Squares of spin sums for a Heisenberg magnet on a square pyramid

Site i has spin sᵢ and spin vector Sᵢ (ħ = 1). Enclose the lowest eigenvalue E₀ of
  (a) H = S₁·S₂ + S₁·S₄ + S₁·S₅ + S₂·S₃ + S₂·S₅ + S₃·S₄ + S₃·S₅ + S₄·S₅, with all spins 5/2
  (b) H = S₁·S₂ + S₁·S₄ + 2S₁·S₅ + 3S₂·S₃ + 3S₂·S₅ + 3S₃·S₄ + S₃·S₅ + 3S₄·S₅, with spin 7/2 on sites 1, 2, 3 and 4; 1 on site 5

Bounds are rounded outwards (lower ones down, upper ones up). Percentages come from the rounded numbers as printed, and those for product states are rounded up.

(a) Each Sᵢ² is a number, so any diagonal may be added to the matrix of couplings. The diagonal (2, 2, 2, 2, 1) makes it positive semidefinite:
  2H + 2S₁² + 2S₂² + 2S₃² + 2S₄² + S₅² = (1/2)(2S₁ + S₂ + S₄ + S₅)² + (1/2)(S₂ + 2S₃ + S₄ + S₅)² + (S₂ − S₄)².
So E₀ ≥ −[2·(35/4) + 2·(35/4) + 2·(35/4) + 2·(35/4) + 35/4]/2 = −315/8 = −39.375. Not every square can vanish:
  (2S₁ + S₂ + S₄ + S₅)² ≥ 19/4. With A = S₁ and B = S₂ + S₄ + S₅ it equals 2(A + B)² + 2A² − B², which is least when A + B, A and B have the spins 2, 5/2 and 9/2.
  (S₂ + 2S₃ + S₄ + S₅)² ≥ 19/4. With A = S₂ + S₄ + S₅ and B = S₃ it equals 2(A + B)² − A² + 2B², which is least when the spins are 2, 9/2 and 5/2.
  (S₂ − S₄)² ≥ 5. With A = S₂ and B = S₄ it equals −(A + B)² + 2A² + 2B², which is least when the spins are 5, 5/2 and 5/2.
This adds [(1/2)·(19/4) + (1/2)·(19/4) + 5]/2, and E₀ ≥ −69/2 = −34.5.

For an upper bound, take coherent spins in a plane, with sites 1 to 5 at 0°, 150°, 0°, 150°, 270°. Each bond gives its coupling times sᵢsⱼ times a cosine. Leaving out any zeros, ⟨H⟩ = (25/4)·(−√3/2) + (25/4)·(−√3/2) + (25/4)·(−√3/2) + (25/4)·(−1/2) + (25/4)·(−√3/2) + (25/4)·(−1/2) = −25/4 − 25√3/2 ≤ −27.9006. For classical vectors of lengths sᵢ the same identity gives H ≥ −225/8, so no product state is more than 0.9% deeper.

To do better, take the state with
  S₁ + S₃ (spin 5) and S₂ + S₄ (spin 5) coupled to spin 0, with scalar product −30
  S₅ᶻ = 5/2
In a group of sites at its largest spin p, Sᵢ acts as sᵢ/p times the group's spin, and an inner bond gives sᵢsⱼ. A bond between separate factors of the state gives ⟨Sᵢᶻ⟩⟨Sⱼᶻ⟩. This gives ⟨H⟩ = −15/2 − 15/2 − 15/2 − 15/2 = −30.

Hence −34.5 ≤ E₀ ≤ −30, a gap of 15% of the trial energy's depth below the spectrum's mean (at 0). Numerically (uncertified) E₀ ≈ −34.0000, so the upper bound has 89% of the slack.

(b) The diagonal (1, 5, 6, 11/2, 8) makes the couplings positive semidefinite:
  2H + S₁² + 5S₂² + 6S₃² + (11/2)S₄² + 8S₅² = (S₁ + S₂ + S₄ + 2S₅)² + (1/4)(4S₂ + 3S₃ − S₄ + S₅)² + (1/60)(15S₃ + 15S₄ + S₅)² + (1/2)(S₄ + 2S₅)² + (26/15)S₅².
So E₀ ≥ −[63/4 + 5·(63/4) + 6·(63/4) + (11/2)·(63/4) + 8·2]/2 = −2333/16 = −145.8125. Also
  (S₁ + S₂ + S₄ + 2S₅)² ≥ 7/4. With A = S₁ + S₂ + S₄ and B = S₅ it equals 2(A + B)² − A² + 2B², which is least when the spins are 1/2, 3/2 and 1.
  (15S₃ + 15S₄ + S₅)² ≥ 2. With A = S₃ + S₄ and B = S₅ it equals 15(A + B)² + 210A² − 14B², which is least when the spins are 1, 0 and 1.
  (S₄ + 2S₅)² ≥ 23/4. With A = S₄ and B = S₅ it equals 2(A + B)² − A² + 2B², which is least when the spins are 5/2, 7/2 and 1.
  S₅² ≥ 2, as its spin is at least 1.
This adds [7/4 + (1/60)·2 + (1/2)·(23/4) + (26/15)·2]/2, and E₀ ≥ −567/4 = −141.75.

For an upper bound, take coherent spins in a plane, with sites 1 to 5 at 0°, 180°, 0°, 180°, 0°. Then ⟨H⟩ = (49/4)·(−1) + (49/4)·(−1) + 7 + (147/4)·(−1) + (21/2)·(−1) + (147/4)·(−1) + 7/2 + (21/2)·(−1) = −217/2 = −108.5. For classical vectors the same identity gives H ≥ −1779/16, so no product state is more than 2.5% deeper.

To do better, take the state with
  S₁ + S₃ + S₅ (spin 8) and S₂ + S₄ (spin 7) coupled to spin 1 up, with scalar product −63 and ⟨S₁ᶻ⟩ = ⟨S₃ᶻ⟩ = 63/32, ⟨S₂ᶻ⟩ = ⟨S₄ᶻ⟩ = −7/4, ⟨S₅ᶻ⟩ = 9/16
The moments follow from a rule: if spins p and q are coupled to total spin S with Sᶻ = S, the first has the mean z component [S(S+1) + p(p+1) − q(q+1)]/(2S + 2). This gives ⟨H⟩ = −441/32 − 441/32 + 2·(7/2) + 3·(−441/32) + 3·(−63/16) + 3·(−441/32) + 7/2 + 3·(−63/16) = −987/8 = −123.375.

Hence −141.75 ≤ E₀ ≤ −123.375, a gap of 15% of the trial energy's depth below the spectrum's mean (at 0). Numerically E₀ ≈ −124.1530, so the lower bound has 96% of the slack.